⁶⁸Se in Elliott's model with Majorana exchange and pairing: Casimir bounds

⁶⁸Se is modelled as 14 protons and 14 neutrons in the pf shell, a finite basis of ten oscillator orbitals, outside ⁴⁰Ca. In MeV,
H = −0.02 Q·Q − 0.2 M − 0.4 P,
where Q = Σ √(16π/5) r²Y₂ is Elliott's quadrupole operator within the shell (oscillator length 1), M sums the exchange of positions over all pairs, and P is isovector pairing, which has the eigenvalue 10 on one fully coherent L = S = 0 pair. Bound the ground-state energy E.

After allowing for any numerical error, bounds are rounded outwards (lower ones down, upper ones up). Gaps come from the printed numbers.

E is at least the sum of the terms' separate minima, which group theory bounds. Q·Q = 4C − 3L(L + 1) ≤ 4C, with the SU(3) Casimir C = λ² + μ² + λμ + 3λ + 3μ. The orbital symmetry is a Young diagram of 28 boxes, with at most four columns (for the four spin–isospin states). Its greatest C comes from giving its rows to orbitals (n_z, n_x, n_y) in an extreme order, with λ = Σ(n_z − n_x) and μ = Σ(n_x − n_y). For [4 4 4 4 4 4 4],
4·(3,0,0) + 4·(2,1,0) + 4·(1,2,0) + 4·(2,0,1) + 4·(0,3,0) + 4·(1,1,1) + 4·(0,2,1) = (36, 36, 12), so (λ, μ) = (0, 24) and C = 648.
Another order gives 4·(3,0,0) + 4·(2,1,0) + 4·(2,0,1) + 4·(1,2,0) + 4·(1,1,1) + 4·(1,0,2) + 4·(0,3,0) = (40, 28, 16), so (λ, μ) = (12, 12) and C = 504.
M is fixed by the diagram, as pairs in a row minus pairs in a column: 42 − 84 = −42.
The best eight of the 32 diagrams are:
diagram | quanta | (λ, μ) | C | M | −0.08 C − 0.2 M
[4 4 4 4 4 4 4] | (36, 36, 12) | (0, 24) | 648 | −42 | −43.44
[4 4 4 4 4 4 3 1] | 4·(3,0,0) + 4·(2,1,0) + 4·(1,2,0) + 4·(2,0,1) + 4·(0,3,0) + 4·(1,1,1) + 3·(0,2,1) + (1,0,2) = (37, 34, 13) | (3, 21) | 585 | −46 | −37.6
[4 4 4 4 4 4 2 2] | 4·(3,0,0) + 4·(2,1,0) + 4·(2,0,1) + 4·(1,2,0) + 4·(1,1,1) + 4·(0,3,0) + 2·(1,0,2) + 2·(0,2,1) = (38, 32, 14) | (6, 18) | 540 | −48 | −33.6
[4 4 4 4 4 4 2 1 1] | 4·(3,0,0) + 4·(2,1,0) + 4·(1,2,0) + 4·(2,0,1) + 4·(0,3,0) + 4·(1,1,1) + 2·(0,2,1) + (1,0,2) + (0,1,2) = (37, 33, 14) | (4, 19) | 522 | −50 | −31.76
[4 4 4 4 4 3 3 2] | 4·(3,0,0) + 4·(2,1,0) + 4·(1,2,0) + 4·(2,0,1) + 4·(0,3,0) + 3·(1,1,1) + 3·(0,2,1) + 2·(1,0,2) = (37, 33, 14) | (4, 19) | 522 | −50 | −31.76
[4 4 4 4 4 3 3 1 1] | 4·(3,0,0) + 4·(2,1,0) + 4·(1,2,0) + 4·(2,0,1) + 4·(0,3,0) + 3·(1,1,1) + 3·(0,2,1) + (1,0,2) + (0,1,2) = (36, 34, 14) | (2, 20) | 510 | −52 | −30.4
[4 4 4 4 4 3 2 2 1] | 4·(3,0,0) + 4·(2,1,0) + 4·(1,2,0) + 4·(2,0,1) + 4·(0,3,0) + 3·(1,1,1) + 2·(0,2,1) + 2·(1,0,2) + (0,1,2) = (37, 32, 15) | (5, 17) | 465 | −54 | −26.4
[4 4 4 4 3 3 3 3] | 4·(3,0,0) + 4·(2,1,0) + 4·(1,2,0) + 4·(0,3,0) + 3·(2,0,1) + 3·(1,1,1) + 3·(0,2,1) + 3·(1,0,2) = (36, 33, 15) | (3, 18) | 450 | −54 | −25.2

The SO(5) quasi-spin Casimir gives P = (28 − v)(18 − v)/8 + [t(t + 1) − T(T + 1)]/2, when v nucleons of isospin t are unpaired. For T ≥ 0, its greatest values are 63 at (v, t, T) = (0, 0, 0), 60 at (0, 0, 2), 53 at (0, 0, 4), 53 at (2, 1, 0) and 52 at (2, 1, 1). Together, E ≥ −43.44 − 0.4·63 = −68.64 MeV.

The density-matrix conditions DQG (⟨O†O⟩ ≥ 0 for O quadratic in the nucleon operators) and T1, T2 (⟨O†O + OO†⟩ ≥ 0 for cubic O) treat the terms together. The caps Q·Q ≤ 2592, M ≤ −42 and P ≤ 63 can be added to them. Gaps to the best upper bound are shares of the quadrupole energy's cap, 51.84 MeV, and the relaxations' means are uncertified.
method | bound | gap | ⟨Q·Q⟩ | ⟨M⟩ | ⟨P⟩ | time
separate minima | ≥ −68.64 | 38% | – | – | – | –
DQG | ≥ −78.90 | 58% | 3202.14 | −42.19 | 58.23 | 0.2 s
DQG, caps | ≥ −68.64 | 38% | 2592.00 | −42.00 | 63.00 | 0.2 s
DQG, T1, T2 | ≥ −58.01 | 17% | 2574.02 | −42.76 | 37.69 | 30 s
DQG, T1, T2, caps | ≥ −58.01 | 17% | 2574.02 | −42.76 | 37.69 | 30 s
Hartree–Fock | ≤ −49.04 | – | 2452.13 | −42.00 | 21.00 | 0.3 s

The DQG optimum exceeds Q·Q's cap by 610.14. Adding one cap alone raises its bound to −68.65 for Q·Q, and the others change nothing to these digits. With T1 and T2, the caps add nothing to these digits. In the best trial state, the terms fall short of their caps by 0.02·(2592 − 2452.13) ≈ 2.80 MeV (Q·Q), 0.2·(−42 − (−42.00)) ≈ 0 MeV (M) and 0.4·(63 − 21.00) ≈ 16.80 MeV (P). In all, −58.01 ≤ E ≤ −49.04 MeV, with the lower bound from the row for DQG, T1 and T2, whose own certificate isn't printed. Since no other term can pass its cap, the ground state has ⟨Q·Q⟩ ≥ (49.04 − 0.2·(−42) − 0.4·63)/0.02 ≥ 1612.